Ising model on the hcp lattice, with J₁, J₁′, J₂, J₃, J₄ and J₄′

The infinite hcp lattice consists of the integer points (x, y, z) with x − y ≡ 0 mod 3 for even z and x − y ≡ 1 mod 3 for odd z, with metric R² = x² + xy + y² + 2z². Each site has a spin σ = ±1, and H = Σ J σᵢσⱼ, counting each pair once, with couplings labelled by symmetry class.

class | R² | example | pairs per site
1 | 3 | (0,0,0) to (1,1,0), Δz = 0 | 3
1′ | 3 | (0,0,0) to (1,0,1), Δz = ±1 | 3
2 | 6 | (0,0,0) to (0,2,1) | 3
3 | 8 | (0,0,0) to (0,0,2) | 1
4 | 9 | (0,0,0) to (2,1,1), Δz = ±1 | 6
4′ | 9 | (0,0,0) to (3,0,0), Δz = 0 | 3

Bound the ground-state energy per site, E₀, for (J₁, J₁′, J₂, J₃, J₄, J₄′) = (10, −8, −2, −3, 1, 7), (5, −4, 1, −2, 2, 1), (−12, 12, −5, 6, −4, 3) and (10, −10, −7, 7, −6, 9).

With spatial averages C = ⟨σᵢσⱼ⟩, the energy per site is E = 3J₁C₁ + 3J₁′C₁′ + 3J₂C₂ + J₃C₃ + 6J₄C₄ + 3J₄′C₄′. An inequality that holds in every state of a small cluster can be averaged over all the cluster's symmetry images. That makes it a linear constraint on these moments in any configuration, periodic or not. Below, a, b, c, … are the values on a cluster's sites, in order, and brackets give the classes of their pairs. Each step adds a constraint that the last optimum violates, and minimizes E again. The steps were picked from a wider search, with the final certificate known.

For (10, −8, −2, −3, 1, 7), E = 30C₁ − 24C₁′ − 6C₂ − 3C₃ + 6C₄ + 21C₄′. Term by term, E ≥ −90 at the moments (C₁, C₁′, C₂, C₃, C₄, C₄′) = (−1, 1, 1, 1, −1, −1).
On the equilateral triangle a (0,0,0), b (1,1,0), c (1,0,1) [ab in class 1; ac, bc in 1′], ⟨(a+b−c)²⟩ = 3 + 2C₁ − 4C₁′ ≥ 1, as the sum is odd, so L₁ = 1 + C₁ − 2C₁′ ≥ 0. It was −2 at the last optimum; now linear programming gives E ≥ −66 at (−1, 0, 1, 1, −1, −1).
On the equilateral triangle a (0,0,0), b (3,0,0), c (0,3,0) [all pairs in class 4′], (a+b+c)² ≥ 1 gives L₂ = 1 + 3C₄′ ≥ 0. It was −2; now E ≥ −52 at (−1, 0, 1, 1, −1, −1/3).
On (0,0,0), (1,1,0), (−1,2,0) [all pairs in class 1], (a+b+c)² ≥ 1 gives L₃ = 1 + 3C₁ ≥ 0. It was −2; now E ≥ −40 at (−1/3, 1/3, 1, 1, −1, −1/3).
On (0,0,0), (3,0,0), (1,0,1) [ac in 1′; bc in 2; ab in 4′], (a+b−c)² ≥ 1 gives L₄ = 1 − C₁′ − C₂ + C₄′ ≥ 0. It was −2/3; now E ≥ −36 at (−1/3, 1/3, 1/3, 1, −1, −1/3).
On (0,0,0), (−1,2,0), (2,1,1) [ab in 1; ac, bc in 4], (a+b+c)² ≥ 1 gives L₅ = 1 + C₁ + 2C₄ ≥ 0. It was −4/3; now E ≥ −32 at (−1/3, 1/3, 1/3, 1, −1/3, −1/3).
On a (2,−1,0), b (0,0,0), c (3,0,0), d (1,1,0), e (1,0,1) [ab, ac, ad, bd, cd in 1; ae, be, de in 1′; ce in 2; bc in 4′], ⟨(a+b+c+d−e)²⟩ = 5 + 10C₁ − 6C₁′ − 2C₂ + 2C₄′ ≥ 1, so L₆ = 2 + 5C₁ − 3C₁′ − C₂ + C₄′ ≥ 0. It was −4/3; now E ≥ −26 at (0, 1/2, 1/6, 1, −1/2, −1/3).
On a (2,−1,0), b (0,0,0), c (3,0,0), d (1,0,1), e (0,2,1) [ab, ac, de in 1; ad, bd in 1′; be, cd in 2; ae, ce in 4; bc in 4′], ⟨(a+b+c−d+e)²⟩ = 5 + 2C₁ − 4C₁′ + 4C₄ + 2C₄′ ≥ 1, so L₇ = 2 + C₁ − 2C₁′ + 2C₄ + C₄′ ≥ 0. It was −1/3; now E ≥ −25 at (0, 1/2, 1/6, 1, −1/3, −1/3).
On a (0,0,0), b (1,1,0), c (−1,2,0), d (1,0,1), e (0,2,1) [ab, ac, bc, de in 1; ad, bd, be, ce in 1′; ae, cd in 2], ⟨(a+b+c−d−e)²⟩ = 5 + 8C₁ − 8C₁′ − 4C₂ ≥ 1, so L₈ = 1 + 2C₁ − 2C₁′ − C₂ ≥ 0. It was −1/6; now E ≥ −124/5 at (−1/15, 7/15, −1/15, 1, −1/3, −1/3).
On a (0,0,0), b (1,1,0), c (−1,2,0), d (0,3,0), e (1,0,1), f (−1,1,1), g (0,2,1) [ab, ac, bc, bd, cd, ef, eg, fg in 1; ae, af, be, bg, cf, cg, dg in 1′; ag, bf, ce in 2; de, df in 4; ad in 4′], ⟨(a+b+c+d−e−f−g)²⟩ = 7 + 16C₁ − 14C₁′ − 6C₂ − 4C₄ + 2C₄′ ≥ 1, so L₉ = 3 + 8C₁ − 7C₁′ − 3C₂ − 2C₄ + C₄′ ≥ 0. It was −4/15; now E ≥ −74/3 at (−1/9, 4/9, −2/9, 1, −1/3, −1/3).
The certificate is E + 74/3 = (25/6)L₂ + (9/2)L₆ + (7/2)L₇ + (1/2)L₉ + 3(1 − C₃), in which no term is negative. From above, a search of periodic cells suggests σ = −1 only where 4x − y ≡ 0, 1, 3, 4, 9, 13 mod 18 (12-site cell). Per cell 20 of 36, 12 of 36, 16 of 36, 0 of 12, 52 of 72 and 24 of 36 pairs are antiparallel, and the moments are (−1/9, 1/3, 1/9, 1, −4/9, −1/3), so E₀ = −74/3.
Relative to the ordering energy (a uniformly random configuration’s energy minus this one’s), 74/3, the gap went 265%, 168%, 111%, 62%, 46%, 30%, 5.4%, 1.4%, 0.54%, 0, and dropping one constraint reopens it to 34% (L₂), 8.1% (L₆), 3.8% (L₇) or 0.54% (L₉). The simpler choice of σ = −1 only where x + y + z ≡ 0 mod 2 (4-site cell) has moments (−1/3, 1/3, −1, 1, 1/3, −1/3), so the certificate's nonzero term is L₇ = 4/3, and it lies (7/2)·(4/3) = 14/3 above the lower bound.

For (5, −4, 1, −2, 2, 1), E = 15C₁ − 12C₁′ + 3C₂ − 2C₃ + 12C₄ + 3C₄′. With L₁ to L₉, E ≥ −19 at (−1/3, 1/3, −1, 1, −1/3, −1/3).
On (0,0,0), (2,1,1), (0,2,1) [bc in 1; ac in 2; ab in 4], (a+b+c)² ≥ 1 gives L₁₀ = 1 + C₁ + C₂ + C₄ ≥ 0. It was −2/3; now E ≥ −82/5 at (−1/5, 2/5, −2/5, 1, −2/5, −1/5).
On a (2,−1,0), b (0,0,0), c (3,0,0), d (2,2,0), e (1,0,1), f (2,1,1), g (0,2,1), add these lines, whose means follow the arrows:
  3(ab + cd) + 2ac − 2ef → 6C₁
  −(ae + cf) − 2(be + df) → −6C₁′
  2(bg + dg) + af + ce → 6C₂
  2(ag + bf + cg + de) → 8C₄
  ad + bc → 2C₄′
Over 2⁷ states the least sum is −8, so L₁₁ = 4 + 3C₁ − 3C₁′ + 3C₂ + 4C₄ + C₄′ ≥ 0. It was −4/5; now E ≥ −107/7 at (−1/7, 3/7, −1/7, 1, −3/7, −1/7).
The certificate is E + 107/7 = (27/14)L₅ + (3/4)L₆ + (3/7)L₇ + (12/7)L₈ + (51/28)L₁₁ + 2(1 − C₃). Take σ = −1 only where 2x − 4y + 7z ≡ 0, 1, 2, 3, 6, 11 mod 14 (14-site cell). Per cell 24 of 42, 12 of 42, 24 of 42, 0 of 14, 60 of 84 and 24 of 42 pairs are antiparallel, which matches the optimum, so E₀ = −107/7.
Relative to the ordering energy, 107/7, the gap went 24%, 7.3%, 0, and dropping one constraint reopens it to 11% (L₅), 0.75% (L₇) or 7.3% (L₁₁). Dropping just L₆ or L₈ costs nothing. For general couplings the multipliers are (9J₁ + 15J₁′ − 12J₂ + 33J₄ − 12J₄′)/14 on L₅, (3J₁ + 3J₁′ − 3J₄ + 6J₄′)/4 on L₆, (6J₄ + 15J₄′ − 6J₁ − 3J₁′ − 6J₂)/7 on L₇, (3J₄ − 3J₁ − 12J₁′ − 3J₂ − 24J₄′)/7 on L₈, (3J₁ − 9J₁′ + 24J₂ − 3J₄ − 18J₄′)/28 on L₁₁ and −J₃ on (1 − C₃). Varying J₁′ alone, the proof holds for −5 ≤ J₁′ ≤ −3. Above −3 the structure is beaten by σ = −1 only where y ≡ 0, 1 mod 4 (8-site cell), with moments (−1/3, 1/3, −1/3, 1, −1/3, 1/3).

For (−12, 12, −5, 6, −4, 3), E = −36C₁ + 36C₁′ − 15C₂ + 6C₃ − 24C₄ + 9C₄′. With L₁ to L₁₁, E ≥ −120 at (1, −1, 1, −1, 1, −1/3).
On (0,0,0), (1,1,0), (0,−1,1) [ab in 1; ac in 1′; bc in 4], (a−b+c)² ≥ 1 gives L₁₂ = 1 − C₁ + C₁′ − C₄ ≥ 0. It was −2; now E ≥ −72 at (1, −1, 1, −1, −1, −1/3).
On (0,0,0), (1,1,0), (0,2,1) [ab in 1; bc in 1′; ac in 2], (b+c−a)² ≥ 1 gives L₁₃ = 1 − C₁ + C₁′ − C₂ ≥ 0. It was −2; now E ≥ −332/7 at (1/21, −1/7, 17/21, −1, 17/21, −1/3).
On (0,0,0), (2,1,1), (0,0,2) [ac in 3; ab, bc in 4], (a−b+c)² ≥ 1 gives L₁₄ = 1 + C₃ − 2C₄ ≥ 0. It was −34/21; now E ≥ −45 at (1, 0, 0, −1, 0, −1/3).
On (0,0,0), (3,0,0), (1,1,0) [ac, bc in 1; ab in 4′], (a+b−c)² ≥ 1 gives L₁₅ = 1 − 2C₁ + C₄′ ≥ 0. It was −4/3, but (1/3, −2/3, 0, −1, 0, −1/3) still reaches −45.
On (0,0,0), (1,0,1), (0,0,2) [ab, bc in 1′; ac in 3], (a+b+c)² ≥ 1 gives L₁₆ = 1 + 2C₁′ + C₃ ≥ 0. It was −4/3; now E ≥ −42 at (1/3, −1/3, 1/3, −1/3, 1/3, −1/3).
On a (1,0,−1), b (1,1,0), c (2,2,0), d (0,3,0), e (1,0,1) [bc, bd, cd in 1; ab, be in 1′; ae in 3; ac, ad, ce, de in 4], ⟨(a+b−c−d+e)²⟩ = 5 − 2C₁ + 4C₁′ + 2C₃ − 8C₄ ≥ 1, so L₁₇ = 2 − C₁ + 2C₁′ + C₃ − 4C₄ ≥ 0. It was −2/3; now E ≥ −79/2 at (1/3, −1/2, 1/6, 0, 1/6, −1/3).
On a (0,0,0), b (1,0,1), c (−1,1,1), d (0,2,1), e (0,0,2) [bc, bd, cd in 1; ab, ac, be, ce in 1′; ad, de in 2; ae in 3], ⟨(a+b+c−d+e)²⟩ = 5 − 2C₁ + 8C₁′ − 4C₂ + 2C₃ ≥ 1, so L₁₈ = 2 − C₁ + 4C₁′ − 2C₂ + C₃ ≥ 0. It was −2/3; now E ≥ −38 at (1/3, −1/3, 1/3, 1/3, 1/3, −1/3).
On a (1,0,−1), b (0,0,0), c (3,0,0), d (1,1,0), e (−1,2,0), f (0,3,0), g (1,0,1), add:
  −(bd + be + de) − 2(cd + df) → −7C₁
  2(ad + dg) → 4C₁′
  −(ac + ae + cg + eg) → −4C₂
  ag → C₃
  −(af + fg) → −2C₄
  bc + bf + cf → 3C₄′
Over 2⁷ states the least sum is −5, so L₁₉ = 5 − 7C₁ + 4C₁′ − 4C₂ + C₃ − 2C₄ + 3C₄′ ≥ 0. It was −4/3; now E ≥ −69/2 at (1/3, −1/2, −1/6, 0, 1/6, −1/3).
The certificate is E + 69/2 = (3/8)L₂ + (57/4)L₁₂ + (9/8)L₁₇ + (9/4)L₁₈ + (21/8)L₁₉. Take σ = −1 only where 2x − 2y − z ≡ 0, 1, 2, 7 mod 8 (8-site cell). Per cell 8 of 24, 18 of 24, 14 of 24, 4 of 8, 20 of 48 and 16 of 24 pairs are antiparallel, which matches the optimum, so E₀ = −69/2.
Relative to the ordering energy, 69/2, the gap went 248%, 109%, 37%, 30%, 30%, 22%, 14%, 10%, 0, and dropping one constraint reopens it to 2.2% (L₂), 22% (L₁₂), 3.8% (L₁₇), 6.5% (L₁₈) or 10% (L₁₉). For general couplings the multipliers are (4J₁ + 3J₁′ + J₂ − 2J₃ − 2J₄ + 8J₄′)/8 on L₂, (9J₁′ + 11J₂ + 2J₄ − 4J₁ − 6J₃)/4 on L₁₂, 2J₂ + J₃ + 2J₄ − J₁ on L₁₆, (4J₁ − 3J₁′ − 5J₂ + 2J₃ − 14J₄)/8 on L₁₇, (4J₁ + 3J₁′ − 5J₂ − 2J₃ − 2J₄)/4 on L₁₈ and (2J₃ + 2J₄ − 4J₁ − 3J₁′ − J₂)/8 on L₁₉. Varying J₄′ alone, the proof holds for J₄′ ≥ 21/8. Below 21/8 the structure is beaten by σ = −1 only where z ≡ 0, 1 mod 4 (4-site cell), with moments (1, 0, 0, −1, 0, 1).

For (10, −10, −7, 7, −6, 9), E = 30C₁ − 30C₁′ − 21C₂ + 7C₃ − 36C₄ + 27C₄′. With L₁ to L₁₉, E ≥ −370/9 at (1/3, 4/9, 2/9, 5/9, 7/9, −1/3).
On the sites of L₅, (a+b−c)² ≥ 1 gives L₂₀ = 1 + C₁ − 2C₄ ≥ 0. It was −2/9; now E ≥ −359/9 at (1/9, 1/9, 5/9, 1/9, 5/9, −1/3).
On a (1,0,−1), b (0,0,0), c (3,0,0), d (0,3,0), e (1,0,1) [ab, be in 1′; ac, ce in 2; ae in 3; ad, de in 4; bc, bd, cd in 4′], ⟨(b+c+d−a−e)²⟩ = 5 − 4C₁′ − 4C₂ + 2C₃ − 4C₄ + 6C₄′ ≥ 1, so L₂₁ = 2 − 2C₁′ − 2C₂ + C₃ − 2C₄ + 3C₄′ ≥ 0. It was −4/3; now E ≥ −287/9 at (−1/3, −1/3, 5/9, 1/9, 1/3, −1/3).
On a (0,0,0), b (3,0,0), c (1,1,0), d (−1,2,0), e (2,2,0), f (0,3,0), g (1,0,1), k (2,1,1), l (0,2,1), m (1,3,1), add:
  2(bc + cd + ce + cf + gk + gl + kl + km + lm) + be + df + ef − ad → 20C₁
  −2(bk + cg + ck + cl + dl + ek + em + fl + fm) → −18C₁′
  −2(bg + cm + dg + el + fk) → −10C₂
  −2(bl + bm + dk + dm + eg + fg) → −12C₄
  3(bf + de) + 2gm + ab + af → 10C₄′
  bd − ae → 0, in a further class 6, with R² = 12
Over 2¹⁰ states the least sum is −10, so L₂₂ = 5 + 10C₁ − 9C₁′ − 5C₂ − 6C₄ + 5C₄′ ≥ 0. It was −16/9; now E ≥ −254/9 at (−17/63, −20/63, 20/63, −23/63, 20/63, −1/3).
On a (2,−1,0), b (0,0,0), c (3,0,0), d (1,1,0), e (−1,2,0), f (2,−2,1), g (0,−1,1), k (3,−1,1), l (1,0,1), m (−1,1,1), o (2,1,1), p (0,2,1), r (1,3,1), s (2,−1,2), t (0,0,2), u (3,0,2), v (1,1,2), w (−1,2,2), add:
  3(or + pr) + 2(ab + ad + bd + op + st + sv + tv) + ac + be + cd + de + lo + lp + su + tw + uv + vw → 30C₁
  −(af + ak + bg + bm + ck + do + dp + em + fs + gt + ks + ku + mt + mw + ov + pv) − 2(co + ep + ou + pw) → −24C₁′
  −(ag + ao + bf + bp + cl + dk + dm + el + ft + gs + kv + lu + lw + mv + os + pt) → −16C₂
  3(cu + ew) → 6C₃
  −(am + ap + bk + bo + cf + df + dg + eg + fu + fv + gv + gw + kt + ms + ot + ps) − 2(cp + eo + ow + pu) − 3(cr + er + ru + rw) → −36C₄
  2(fm + fo + gk + gp + kp + lr + mo) + ae + bc + sw + tu → 18C₄′
Over 2¹⁸ states the least sum is −22, so L₂₃ = 11 + 15C₁ − 12C₁′ − 8C₂ + 3C₃ − 18C₄ + 9C₄′ ≥ 0. It was −100/63; now E ≥ −26 at (−1/3, 0, 0, −1, 0, −1/3).
The certificate is E + 26 = (11/17)L₂ + (3/34)L₁₆ + (45/17)L₂₁ + (15/17)L₂₂ + (24/17)L₂₃ + (1/34)(1 + C₃). Take σ = −1 only where 2x + 2y + z ≡ 0, 3 mod 4 (4-site cell). Per cell 8 of 12, 6 of 12, 6 of 12, 4 of 4, 12 of 24 and 8 of 12 pairs are antiparallel, which matches the optimum, so E₀ = −26.
Relative to the ordering energy, 26, the gap went 58%, 53%, 23%, 8.5%, 0, and dropping one constraint reopens it to 4.7% (L₂), 13% (L₂₁), 5.5% (L₂₂) or 8.5% (L₂₃). Dropping just L₁₆ costs nothing. As C₄ = (1/34)L₂ + (2/17)L₁₆ + (1/34)L₂₁ + (3/17)L₂₂ − (2/17)L₂₃ + (7/34)(1 + C₃), any configuration within ε of E₀ has −(1/12)ε ≤ C₄ ≤ 7ε.

The searches whose results were kept took 3 s.